Choosing N-representability conditions beyond P, Q and G: one Si=C bond and one lone pair of the molecule C=C=N[SiH]=C=C

The molecule C₄H₅NSi (SMILES C=C=N[SiH]=C=C, with its heavy atoms numbered from the left). Bond lengths in Å: Si–C5 1.76. We keep 6 electrons in 5 localized RHF/6-31G orbitals, and freeze the other 44. Filled in the mean field: 1 = σ(Si–C5), 2 = sp(N), 3 = π(Si–C5). Empty: 4 = π*(Si–C5), 5 = σ*(Si–C5).

H = Σ h_pq E_pq + ½ Σ (pq|rs)(E_pq E_rs − δ_qr E_ps), where E_pq = a_p†a_q + b_p†b_q, and a and b annihilate up and down electrons. Our bounds are for this finite model, defined by these rounded integrals, with h_pq = h_qp, (pq|rs) = (qp|rs) = (rs|pq) and all others zero. Repulsion integrals under 6 were replaced by their mean field. All energies are in millihartree.
h11 = −2513, h22 = −1979, h33 = −1876, h44 = −1666, h55 = −1627, h12 = 17, h13 = 2, h14 = 41, h15 = 139, h23 = −15, h25 = 15, h34 = 119, h35 = −32, h45 = −23
(11|11) = 605, (11|22) = 196, (11|33) = 422, (11|44) = 396, (11|55) = 506, (22|22) = 655, (22|33) = 192, (22|44) = 230, (22|55) = 238, (33|33) = 383, (33|44) = 365, (33|55) = 377, (44|44) = 371, (44|55) = 376, (55|55) = 467
(13|13) = 61, (14|14) = 25, (15|15) = 108, (24|24) = 12, (25|25) = 12, (34|34) = 114, (35|35) = 22, (45|45) = 35
(11|13) = −10, (11|14) = −21, (11|15) = −94, (11|23) = −7, (11|24) = 18, (11|25) = −20, (11|34) = −76, (11|35) = 19, (11|45) = 24, (22|13) = 10, (22|15) = 25, (22|24) = −58, (22|25) = 52, (22|34) = 40, (22|45) = −21, (33|13) = −11, (33|14) = 8, (33|15) = −48, (33|24) = 16, (33|25) = −13, (33|34) = −62, (33|35) = 15, (33|45) = 19, (44|13) = −6, (44|15) = −42, (44|24) = 13, (44|25) = −11, (44|34) = −44, (44|35) = 6, (44|45) = 15, (55|14) = −20, (55|15) = −68, (55|24) = 13, (55|25) = −15, (55|34) = −47, (55|35) = 9, (55|45) = 18
(13|14) = −14, (13|15) = 20, (13|34) = 36, (13|45) = 29, (14|35) = 16, (14|45) = −7, (15|23) = 7, (15|34) = 77, (15|45) = −24, (23|34) = 11, (24|25) = −10, (34|35) = 7, (34|45) = −16

How cheaply can we bound the energy E of the lowest singlet to within 0.05? The variational 2-RDM (two-electron reduced density matrix) lower bound, or bootstrap, is a semidefinite program. Its unknowns are the one- and two-body moments (expectation values), and it minimizes ⟨H⟩ under conditions that the true state meets. The moments that it finds, the minimizer, need not be those of any state. They can be taken real, and averaged over spin rotations. We start with the sum rules ⟨N⟩ = 6, ⟨E_pq N⟩ = 6⟨E_pq⟩ and ⟨S²⟩ = 0, and with ⟨O†O⟩ ≥ 0 for every O that removes two electrons (the P condition), adds two (Q) or moves one (G). At each step we try further conditions, going on to larger ones, up to a limit, if none gains much. We shortlist them by their results, and from that list keep the cheapest that meets the target, or else the cheapest that gains at least nine tenths as much as the best.

For orbital 1, say, α1 = a1†a1, β1 = b1†b1, α1′ = 1 − α1, n1 = E11, m1 = 2 − n1, S1 is its spin, and z1, s1 and d1 project on zero, single and double occupation. A configuration lists the number of electrons in each orbital. The upper bound comes from a trial state, here the lowest singlet eigenvector, at −8018.243. Its main configurations, with their weights rounded down, are 22200 94.7%, 22020 3.7%, 12111 0.83%, 02202 0.33%, 22101 0.07%, 12210 0.06%. Numbers are computed in floating point unless they are called proved. Proved bounds are rounded outwards. Unproved energies and gains can be off by 1 in their last digit, as we round them so that they add up. Working uses the printed numbers, an expectation value given without working uses the unrounded moments, and a 0 may be a small number rounded.

Step 1. P, Q and G give −8019.568, which leaves a gap of 1.325. We show a few of the moments, rounded, in units of 10⁻⁵. We mostly pick ones that differ a lot from the trial state's, or that a test below depends on.
moment | meaning | trial state | minimizer
d4 | π*(Si–C5) doubly occupied | 3869 | 4160
n4 | electrons in π*(Si–C5) | 8697 | 9151
m3n4 | holes in π(Si–C5) times electrons in π*(Si–C5) | 16250 | 17316
m3n5 | holes in π(Si–C5) times electrons in σ*(Si–C5) | 1200 | 1528
S1·S4 | spin correlation of σ(Si–C5) and π*(Si–C5) | 147 | 237
E43² | a pair from π(Si–C5) to π*(Si–C5) | −38127 | −39455
E51² | a pair from σ(Si–C5) to σ*(Si–C5) | −12010 | −13530
Against the trial state, the minimizer changes the terms of H that move no electrons by +2.42. Among the others, it saves most on moving a pair from σ(Si–C5) to σ*(Si–C5) (−1.64), then a pair from π(Si–C5) to π*(Si–C5) (−1.51).

To find the numbered tests, we scan thousands of simple inequalities at the minimizer, and pick a few that it breaks, favouring short ones with a large estimated gain.

Erdahl's T1 condition is ⟨O†O + OO†⟩ ≥ 0 for any sum O of products of three annihilators. The three-body terms cancel.
(1) This tests the amplitude for moving an electron from σ(Si–C5) to π*(Si–C5) with the T1 operators u = a1b3a5, v = b3a4a5 and w = a1a3b5, writing (u,v) for ⟨u†v + vu†⟩.
(u,u) = ⟨α1β3α5 + α1′β3′α5′⟩ = ⟨½ n5 + ¼ m1m3 − ¼ m1n5 − ¼ m3n5 − ⅓ S1·S3 + ⅓ S1·S5 − ⅓ S3·S5⟩ = ½(1894) + ¼(1398) − ¼(2771) − ¼(1528) − ⅓(−396) + ⅓(−491) − ⅓(231) ≈ 113
(v,v) = ⟨β3α4α5 + β3′α4′α5′⟩ = ⟨½ m3 − ¼ m3n4 − ¼ m3n5 + ¼ n4n5 − ⅓ S3·S4 − ⅓ S3·S5 + ⅓ S4·S5⟩ = ½(9134) − ¼(17316) − ¼(1528) + ¼(1489) − ⅓(−454) − ⅓(231) + ⅓(−406) ≈ 167
(w,w) = ⟨α1α3β5 + α1′α3′β5′⟩ = ⟨½ n5 + ¼ m1m3 − ¼ m1n5 − ¼ m3n5 + ⅓ S1·S3 − ⅓ S1·S5 − ⅓ S3·S5⟩ = ½(1894) + ¼(1398) − ¼(2771) − ¼(1528) + ⅓(−396) − ⅓(−491) − ⅓(231) ≈ 176
(u,v) = ⟨a4†a1β3′ − a4†a1α5⟩ = ⟨⅓ E41m3 − ⅙ E41n5 − ⅙ E43E31 + ⅙ E51E45⟩ = ⅓(197) − ⅙(10) − ⅙(−609) + ⅙(407) ≈ 233
(u,w) = ⟨−a3†b5†b3a5⟩ = ⟨⅔ S3·S5⟩ = ⅔(231) = 154
(v,w) = 0
For O = 3u − 2v − w, (O,O) = 9(113) + 4(167) + 176 − 12(233) − 6(154) + 4(0) = −1859, which is impossible. The trial state gives 367.

(2) The spin of σ(Si–C5) can couple to π*(Si–C5) only while that holds one electron, and S1·S4 is −¾ in a singlet and ¼ in a triplet. So S1·S4 ≤ ¼ s4.
⟨¼ s4 − S1·S4⟩ = ¼(832) − 237 = −29, which is impossible. The trial state gives 93.

T2 is like T1, but for products of a creator followed by two annihilators. Braces limit O to some orbitals. Three sets in braces give the orbitals for each of O's three factors. Doublet or quartet limits O to that spin. We can ask that a few orbitals have a positive reduced density matrix, with only the electron numbers and spins that the other orbitals can complete. Its higher moments are new unknowns, shared with any other condition on those orbitals.
A condition's cost is its number of Lagrange multipliers: one for an equation or inequality, and r(r + 1)/2 for each spin block with r rows, which makes 1000 for P, Q and G. Its least eigenvalue is that of its matrix at the current minimizer, in the moments' units, with a row for each distinct product of operators. Its gain is the rise in the bound when we add it and solve again. A density matrix has a row for each allowed state. Higher moments are chosen to make the least eigenvalue as large as possible, even where kept conditions share them.
To search for good orbitals for a type of condition, we estimate the gains of many choices, solve with up to three of the most promising, and list the best. Other candidates may just take the orbitals of a numbered test. In all we solve with 16 conditions, and list 9.
condition | cost | least eigenvalue | gain
density matrix of {1,4} | 15 | −75 | 0.068
(2) for every choice of orbitals | 20 | – | 0.005
T1 on {3,4,5} | 37 | −142 | 0.111
T2 on {3,5} | 39 | −93 | 0.018
doublet T1 on {3,5}{3,5}{1,3,4} | 55 | −242 | 0.455
density matrix of {1,4,5} | 91 | −23 | 0.466
(1) for every choice of orbitals | 120 | – | 0.116
T1 on {1,4,5}{3,4,5}{3,4,5} | 163 | −299 | 0.769
T1 on {1,3,4,5} | 220 | −309 | 0.842
We keep T1 on {1,4,5}{3,4,5}{3,4,5}, and the gap falls to 0.556.

Step 2. The unit is now 10⁻⁴.
moment | meaning | trial state | minimizer
n4 | electrons in π*(Si–C5) | 870 | 889
m2n5 | holes in sp(N) times electrons in σ*(Si–C5) | 3 | 13
m3n4 | holes in π(Si–C5) times electrons in π*(Si–C5) | 1625 | 1664
E43² | a pair from π(Si–C5) to π*(Si–C5) | −3813 | −3861
E51E43 | electrons from σ(Si–C5) to σ*(Si–C5) and from π(Si–C5) to π*(Si–C5) | −1641 | −1684

T2′ extends T2 by letting each of its two squares add its own single annihilators, on any of the same orbitals, to O.
We solve with 11 conditions, and list 6.
condition | cost | least eigenvalue | gain
T2 on {1,2} | 39 | 0.76 | 0.000
T1 on {1}{1,3,4}{3,4,5} | 72 | −1.2 | 0.012
doublet T1 on {3,5}{1,3,4}{1,4,5} | 171 | −3.3 | 0.057
T1 on {1,3,4,5} | 220 | −3.3 | 0.073
T1 on {3,4}{1,2,4,5}{1,3,4,5} | 510 | −3.6 | 0.096
T2′ on {1,3,4}†{1,4}{1,4,5} | 573 | −3.1 | 0.109
The last addition has cut the gain of T1 on {1,3,4,5} from 0.842 to 0.073. We keep T2′ on {1,3,4}†{1,4}{1,4,5}, and the gap falls to 0.447.

Step 3. The unit is now 10⁻⁵.
moment | meaning | trial state | minimizer
m2 | holes in sp(N) | 49 | 91
z2 | sp(N) empty | 16 | 28
S2·S3 | spin correlation of sp(N) and π(Si–C5) | −11 | −34
E43² | a pair from π(Si–C5) to π*(Si–C5) | −38127 | −38506
E51² | a pair from σ(Si–C5) to σ*(Si–C5) | −12010 | −12501

(3) The spin of π(Si–C5) can couple to sp(N) only while that holds one electron. So S2·S3 ≥ −¾ s2.
⟨¾ s2 + S2·S3⟩ = ¾(34) + (−34) = −8.5, which is impossible. The trial state gives 1.3.

We solve with 17 conditions, and list 10.
condition | cost | least eigenvalue | gain
(3) alone | 1 | – | 0.004
density matrix of {2,3} | 15 | −1.5 | 0.004
density matrix of {1,4,5} | 91 | −2.5 | 0.048
T1 on {4,5}{1,3,4}{1,3,5} | 181 | −18 | 0.033
T1 on {1,3,4,5} | 220 | −19 | 0.039
density matrices of {1,2,3}, {1,4,5}, {2,3,4} and {2,3,5} | 364 | −3.0 | 0.083
T2 on {1,4,5} | 423 | −14 | 0.015
T1 on {3,4}{1,2,4,5}{1,3,4,5} | 510 | −35 | 0.045
all of T1 | 875 | −52 | 0.135
T2 on {1,4,5}†{1,3,4}{1,3,4,5} | 1206 | −48 | 0.121
We keep all of T1, and the gap falls to 0.312.

Step 4.
moment | meaning | trial state | minimizer
n5 | electrons in σ*(Si–C5) | 1753 | 1812
z2 | sp(N) empty | 16 | 22
S1·S5 | spin correlation of σ(Si–C5) and σ*(Si–C5) | −481 | −516
S2·S3 | spin correlation of sp(N) and π(Si–C5) | −11 | −21
E51E43 | electrons from σ(Si–C5) to σ*(Si–C5) and from π(Si–C5) to π*(Si–C5) | −16407 | −16942
Against the trial state, the minimizer changes the terms of H that move no electrons by +0.67. Among the others, it saves most on moving two electrons from σ(Si–C5) and π(Si–C5) to π*(Si–C5) and σ*(Si–C5) (−0.68).

(4) W = S2·S3 − S1·S2 vanishes unless sp(N) has an unpaired electron. If only orbital 3 has one too, W ≥ −¾, and if only 1 has, W ≥ −¼. If both have, W is 0 in the quartet and ±½√3 in the doublets. So, rounding down, W ≥ −⅞ s2.
⟨⅞ s2 + S2·S3 − S1·S2⟩ = ⅞(20) + (−21) − 6 = −9.5, which is impossible. The trial state gives 3.9. Mixing in 9.5/13.4 ≈ 71% of the trial state would repair it, so alone it can close at most that much of the gap.

We solve with 11 conditions, and list 6.
condition | cost | least eigenvalue | gain
(4) alone | 1 | – | 0.006
(4) for every choice of orbitals | 60 | – | 0.006
T1 on {1,2,3,4} | 220 | 6.1 | 0.000
T2 on {2,3,4} | 423 | −4.8 | 0.009
density matrix of {1,3,4,5} | 475 | −4.0 | 0.287
T2 on {1,4,5}†{1,3,4}{1,3,4,5} | 1206 | −36 | 0.060
We keep the density matrix of {1,3,4,5}, and the gap falls to 0.025.

These four additions cost 2086, and meet the target. Leaving out each addition in turn would lose 0.000, 0.000, 0.009 and 0.287. So all of T1, the costliest that the target can spare, could now be dropped, which would save 875 and leave a gap of 0.034. For comparison, P, Q and G would leave 0.324 with all of T1 at a cost of 875, or 0.003 with all of T2′ at a cost of 10455.

For the conditions that we kept, the Lagrange multipliers write H as a constant plus terms with nonnegative expectation values (a sum-of-squares certificate, too long to print). Rounding them and the trial state, checking in exact arithmetic and rounding the result outwards proves −8018.269 ≤ E ≤ −8018.243.
Evaluating the certificate in the trial state shows where the remaining gap is, rounded so as to add up: 0.004 in Q, 0.008 in G, 0.006 in all of T1 and 0.007 in the density matrix of {1,3,4,5}. The other conditions have under 0.001 each.